Lehmann's and Ritz's bounds from two functions for a hindered plane rotor

(a) A plane rotor has H = −d²/dθ² + V with V = cos θ − (1/20) cos 2θ, on 2π-periodic functions and in units of its rotational constant. E₀ < E₁ < … are its levels among states even in θ. Enclose E₀ and E₁ with 2 × 2 matrices.
(b) As in (a), with V = cos θ − (1/10) cos 2θ.
(c) As in (a), with V = cos θ − (1/5) cos 2θ.

Bounds, including those on roots, are rounded outwards (lower ones down, upper ones up). Percentage gaps come from the rounded numbers as printed.

(a) With c = cos θ ∈ [−1, 1], V = −c²/10 + c + 1/20.

Without V, level n is n². Since
  V + 21/20 = −c²/10 + c + 11/10 = (c + 1)(11/10 − c/10) ≥ 0
min–max gives E₂ ≥ 4 − 21/20 = 59/20 > 23/8.

Put K = H − 23/8, and take χ₁ = 1 and χ₂ = c. Then Kχ₁ = −c²/10 + c − 113/40 and Kχ₂ = −c³/10 + c² − 73c/40. Averaging over the normalized measure, ⟨cⁿ⁺²⟩/⟨cⁿ⟩ = (n + 1)/(n + 2) and odd moments vanish, so ⟨c²⟩ = 1/2, ⟨c⁴⟩ = 3/8 and ⟨c⁶⟩ = 5/16. Then
  A₁₁ = (χ₁, Kχ₁) = ⟨−c²/10 + c − 113/40⟩ = −1/20 − 113/40 = −23/8
  A₁₂ = (χ₁, Kχ₂) = ⟨−c³/10 + c² − 73c/40⟩ = 1/2
  A₂₂ = (χ₂, Kχ₂) = ⟨−c⁴/10 + c³ − 73c²/40⟩ = −3/80 − 73/80 = −19/20
  B₁₁ = (Kχ₁, Kχ₁) = ⟨c⁴/100 − c³/5 + 313c²/200 − 113c/20 + 12769/1600⟩ = 3/800 + 313/400 + 12769/1600 = 14027/1600
  B₁₂ = (Kχ₁, Kχ₂) = ⟨c⁵/100 − c⁴/5 + 293c³/200 − 93c²/20 + 8249c/1600⟩ = −3/40 − 93/40 = −12/5
  B₂₂ = (Kχ₂, Kχ₂) = ⟨c⁶/100 − c⁵/5 + 273c⁴/200 − 73c³/20 + 5329c²/1600⟩ = 1/320 + 819/1600 + 5329/3200 = 6977/3200
and the overlaps are S = [[1, 0], [0, 1/2]]. A is negative definite, with determinant 397/160.

Write E = 23/8 − s. Ritz's det(A + sS) = 0 is 80s² − 382s + 397 = 0, with roots of at least 3.2463 and 1.5286. Lehmann's det(B + sA) = 0 is 12704000s² − 62448280s + 68375179 = 0, with roots of at most 3.2695 and 1.6463. The latter is Ritz's method for 1/K on the vectors Kχ, and gives lower bounds on E₀ and E₁, since K has no third negative level.

So −0.3945 ≤ E₀ ≤ −0.3713 and 1.2287 ≤ E₁ ≤ 1.3464, gaps of 1.4% and 7.1% of the numerical spacing. The uncertified numerical values are −0.38781 and 1.27932.

(b) With c = cos θ ∈ [−1, 1], V = −c²/5 + c + 1/10.

Without V, level n is n². Since
  V + 9/8 = −c²/5 + c + 49/40 = (c + 1)(6/5 − c/5) + 1/40 ≥ 0
min–max gives E₂ ≥ 4 − 9/8 = 23/8.

Put K = H − 23/8, and take χ₁ = 1 and χ₂ = c. Then Kχ₁ = −c²/5 + c − 111/40 and Kχ₂ = −c³/5 + c² − 71c/40. Averaging over the normalized measure, ⟨cⁿ⁺²⟩/⟨cⁿ⟩ = (n + 1)/(n + 2) and odd moments vanish, so ⟨c²⟩ = 1/2, ⟨c⁴⟩ = 3/8 and ⟨c⁶⟩ = 5/16. Then
  A₁₁ = (χ₁, Kχ₁) = ⟨−c²/5 + c − 111/40⟩ = −1/10 − 111/40 = −23/8
  A₁₂ = (χ₁, Kχ₂) = ⟨−c³/5 + c² − 71c/40⟩ = 1/2
  A₂₂ = (χ₂, Kχ₂) = ⟨−c⁴/5 + c³ − 71c²/40⟩ = −3/40 − 71/80 = −77/80
  B₁₁ = (Kχ₁, Kχ₁) = ⟨c⁴/25 − 2c³/5 + 211c²/100 − 111c/20 + 12321/1600⟩ = 3/200 + 211/200 + 12321/1600 = 14033/1600
  B₁₂ = (Kχ₁, Kχ₂) = ⟨c⁵/25 − 2c⁴/5 + 191c³/100 − 91c²/20 + 7881c/1600⟩ = −3/20 − 91/40 = −97/40
  B₂₂ = (Kχ₂, Kχ₂) = ⟨c⁶/25 − 2c⁵/5 + 171c⁴/100 − 71c³/20 + 5041c²/1600⟩ = 1/80 + 513/800 + 5041/3200 = 7133/3200
and the overlaps are S = [[1, 0], [0, 1/2]]. A is negative definite, with determinant 1611/640.

Write E = 23/8 − s. Ritz's det(A + sS) = 0 is 320s² − 1536s + 1611 = 0, with roots of at least 3.2518 and 1.5481. Lehmann's det(B + sA) = 0 is 12888000s² − 63617440s + 69988589 = 0, with roots of at most 3.2811 and 1.6552.

So −0.4061 ≤ E₀ ≤ −0.3768 and 1.2198 ≤ E₁ ≤ 1.3269, gaps of 1.8% and 6.4% of the numerical spacing. The uncertified numerical values are −0.39779 and 1.26535.

(c) With c = cos θ ∈ [−1, 1], V = −2c²/5 + c + 1/5.

Without V, level n is n². Since
  V + 6/5 = −2c²/5 + c + 7/5 = (c + 1)(7/5 − 2c/5) ≥ 0
min–max gives E₂ ≥ 4 − 6/5 = 14/5.

Put K = H − 14/5, and take χ₁ = 1 and χ₂ = c. Then Kχ₁ = −2c²/5 + c − 13/5 and Kχ₂ = −2c³/5 + c² − 8c/5. Averaging over the normalized measure, ⟨cⁿ⁺²⟩/⟨cⁿ⟩ = (n + 1)/(n + 2) and odd moments vanish, so ⟨c²⟩ = 1/2, ⟨c⁴⟩ = 3/8 and ⟨c⁶⟩ = 5/16. Then
  A₁₁ = (χ₁, Kχ₁) = ⟨−2c²/5 + c − 13/5⟩ = −1/5 − 13/5 = −14/5
  A₁₂ = (χ₁, Kχ₂) = ⟨−2c³/5 + c² − 8c/5⟩ = 1/2
  A₂₂ = (χ₂, Kχ₂) = ⟨−2c⁴/5 + c³ − 8c²/5⟩ = −3/20 − 4/5 = −19/20
  B₁₁ = (Kχ₁, Kχ₁) = ⟨4c⁴/25 − 4c³/5 + 77c²/25 − 26c/5 + 169/25⟩ = 3/50 + 77/50 + 169/25 = 209/25
  B₁₂ = (Kχ₁, Kχ₂) = ⟨4c⁵/25 − 4c⁴/5 + 67c³/25 − 21c²/5 + 104c/25⟩ = −3/10 − 21/10 = −12/5
  B₂₂ = (Kχ₂, Kχ₂) = ⟨4c⁶/25 − 4c⁵/5 + 57c⁴/25 − 16c³/5 + 64c²/25⟩ = 1/20 + 171/200 + 32/25 = 437/200
and the overlaps are S = [[1, 0], [0, 1/2]]. A is negative definite, with determinant 241/100.

Write E = 14/5 − s. Ritz's det(A + sS) = 0 is 50s² − 235s + 241 = 0, with roots of at least 3.188 and 1.511. Lehmann's det(B + sA) = 0 is 12050s² − 58300s + 62533 = 0, with roots of at most 3.234 and 1.606.

So −0.434 ≤ E₀ ≤ −0.388 and 1.194 ≤ E₁ ≤ 1.289, gaps of 2.8% and 5.7% of the numerical spacing. The uncertified numerical values are −0.4197 and 1.2369.